Cutting a C₂₂H₁₄ hydrocarbon with one square, three hexagons and one octagon into fragments: lower bounds in the Hubbard model

The molecule is C₂₂H₁₄, with the SMILES C1=CC=CC2=CC3=C4C=CC4=C4C=CC=CC4=C3C=C2C=C1. Its 22 carbons, numbered in that order, have one π orbital each, and the 26 bonds are 1–2–…–22, 1–22, 5–20, 7–18, 8–11 and 12–17. The Hamiltonian is H = −t Σ hᵢⱼ + U Σ nᵢ↑nᵢ↓, where hᵢⱼ = Σσ (c†ᵢσ cⱼσ + h.c.) hops along a bond. Here t = 1 and U = 8, so energies are in units of t.

We bound E₀, the lowest energy of this finite lattice model with 22 π electrons, using interacting pieces of at most six atoms.

Bounds are rounded outwards (lower ones down, upper ones up). Gaps and percentages come from the printed numbers.

From above, the best determinant found, which breaks spin symmetry with |n↑ − n↓| up to 0.94, gives −6.341 and a matrix-product state of bond dimension 300 gives E₀ ≤ −8.110, with a hopping energy of −15.3. For a lower bound, put xᵢ = nᵢ − 1 and qᵢ = xᵢ²/2. Since Σxᵢ = 0, the on-site terms equal 8Σqᵢ. If H is cut into pieces, E₀ is at least the sum of their lowest eigenvalues, each taken over all electron numbers N and spins S (Anderson's bound).

Start with the bonds. Each term is shared equally among those of the 26 pieces that contain it. Like pieces share a row.

piece | how many | N, S | energy ≥
−h₁₂ + 4(q₁ + q₂) | 9 | 2, 0 | −0.8285
−h₄₅ + 4q₄ + (8/3)q₅ | 10 | 2, 0 | −0.9368
−h₅,₂₀ + (8/3)(q₅ + q₂₀) | 7 | 2, 0 | −1.0704

So E₀ ≥ −9×0.8285 − 10×0.9368 − 7×1.0704 = −24.3173. The pieces' ground states disagree: ⟨q₅⟩ is 0.090 in {4, 5} but 0.111 in {5, 20} (the trial state has 0.049). Moving a little of a term to the piece where it contributes the higher energy raises the sum.

The next table tunes the shares, then adds a free-electron piece that spans the whole graph (its minimum is −Σ|one-electron levels|), and then lets overlapping pieces trade terms Sᵢ·Sⱼ, xᵢxⱼ and longer hops that cancel in the sum. A piece that lies inside a larger one is dropped. A linking piece is a bond that those rings miss, with its neighbours if that makes at most six.

pieces | how many | atoms in each | equal | tuned | free piece | trades | gap/hopping energy | seconds
bonds | 26 | 2 | −24.32 | −24.12 | −21.04 | −21.04 | 85% | 7.2
stars (an atom and its neighbours) | 22 | 3–4 | −13.50 | −10.56 | −10.56 | −10.49 | 16% | 9.4
connected triples | 38 | 3 | −15.03 | −12.62 | −12.62 | −12.58 | 29% | 13
squares and hexagons with linking pieces | 11 | 4–6 | −12.44 | −10.91 | −10.91 | −10.82 | 18% | 27
connected sets of four | 62 | 4 | −14.47 | −10.01 | −10.01 | −9.67 | 10% | 220
bonds with all their neighbours | 23 | 4–6 | −12.58 | −9.33 | −9.33 | −9.14 | 6.7% | 110

For the bonds with all their neighbours, the three steps remove 73%, 0% and 4% of the equal shares' gap. The stars end above the squares and hexagons with linking pieces, although the latter have up to six atoms.

Here is a whole certificate on the squares and hexagons with linking pieces, with the shares from the column “tuned” rounded. A piece's slack is its mean in the trial state less its bound.

piece | copies | N, S | energy ≥ | slack
−0.3h₁₂ − 0.7h₂₃ − 0.4h₃₄ − 0.1q₁ + 4.4q₂ + 5.5q₃ + 0.6q₄ | 1 | 4, 0 | −0.566 | 0.070
−0.4h₁₂ − 0.2(h₁,₂₂ + h₂₃) + 3.5(q₁ + q₂) + 0.2(q₃ + q₂₂) | 1 | 4, 0 | −0.262 | 0.034
−0.3h₁₂ − 0.7h₁,₂₂ − 0.4h₂₁,₂₂ + 4.4q₁ − 0.1q₂ + 0.6q₂₁ + 5.5q₂₂ | 1 | 4, 0 | −0.566 | 0.070
−0.1(h₁,₂₂ + h₂₀,₂₁) − 0.2h₂₁,₂₂ + 0.2q₁ + 1.2q₂₁ + 1.8q₂₂ | 1 | 4, 0 | −0.155 | 0.024
−0.1(h₂₃ + h₄₅) − 0.2h₃₄ + 0.2q₂ + 1.8q₃ + 1.2q₄ | 1 | 4, 0 | −0.155 | 0.024
−0.4(h₃₄ + h₅₆) − 0.9h₄₅ − 0.5h₅,₂₀ + 0.5(q₃ + q₂₀) + 6.2q₄ + 7.6q₅ + 0.1q₆ | 1 | 5, 1/2 | −0.758 | 0.134
−0.6(h₅₆ + h₁₉,₂₀) − (h₆₇ + h₁₈,₁₉) − 0.4h₇,₁₈ − 0.1(q₅ + q₂₀) + 7.9(q₆ + q₁₉) + 3.5q₇ + 3.3q₁₈ | 1 | 6, 0 | −1.695 | 0.404
−0.5h₅,₂₀ − 0.4(h₁₉,₂₀ + h₂₁,₂₂) − 0.9h₂₀,₂₁ + 0.5(q₅ + q₂₂) + 0.1q₁₉ + 7.6q₂₀ + 6.2q₂₁ | 1 | 5, 1/2 | −0.758 | 0.134
−(h₇₈ + h₁₁,₁₂ + h₁₇,₁₈) − 0.6(h₇,₁₈ + h₈,₁₁) − 0.7h₁₂,₁₇ + 4.5q₇ + 6.2q₈ + 5.9q₁₁ + 5.1q₁₂ + 5.6q₁₇ + 4.7q₁₈ | 1 | 6, 0 | −2.281 | 1.275
−(h₈₉ + h₉,₁₀ + h₁₀,₁₁) − 0.4h₈,₁₁ + 1.8q₈ + 8(q₉ + q₁₀) + 2.1q₁₁ | 1 | 4, 0 | −1.561 | 0.333
−(h₁₂,₁₃ + h₁₃,₁₄ + h₁₄,₁₅ + h₁₅,₁₆ + h₁₆,₁₇) − 0.3h₁₂,₁₇ + 2.9q₁₂ + 8(q₁₃ + q₁₄ + q₁₅ + q₁₆) + 2.4q₁₇ | 1 | 6, 0 | −2.206 | 0.348

So E₀ ≥ −0.566 − 0.262 − 0.566 − 0.155 − 0.155 − 0.758 − 1.695 − 0.758 − 2.281 − 1.561 − 2.206 = −10.963. The slacks add up to 2.850, which is this certificate's gap up to rounding, and 45% of that lies in the piece on {7, 8, 11, 12, 17, 18}. The best entry in the table of all the cuts gives −9.14 ≤ E₀ ≤ −8.110.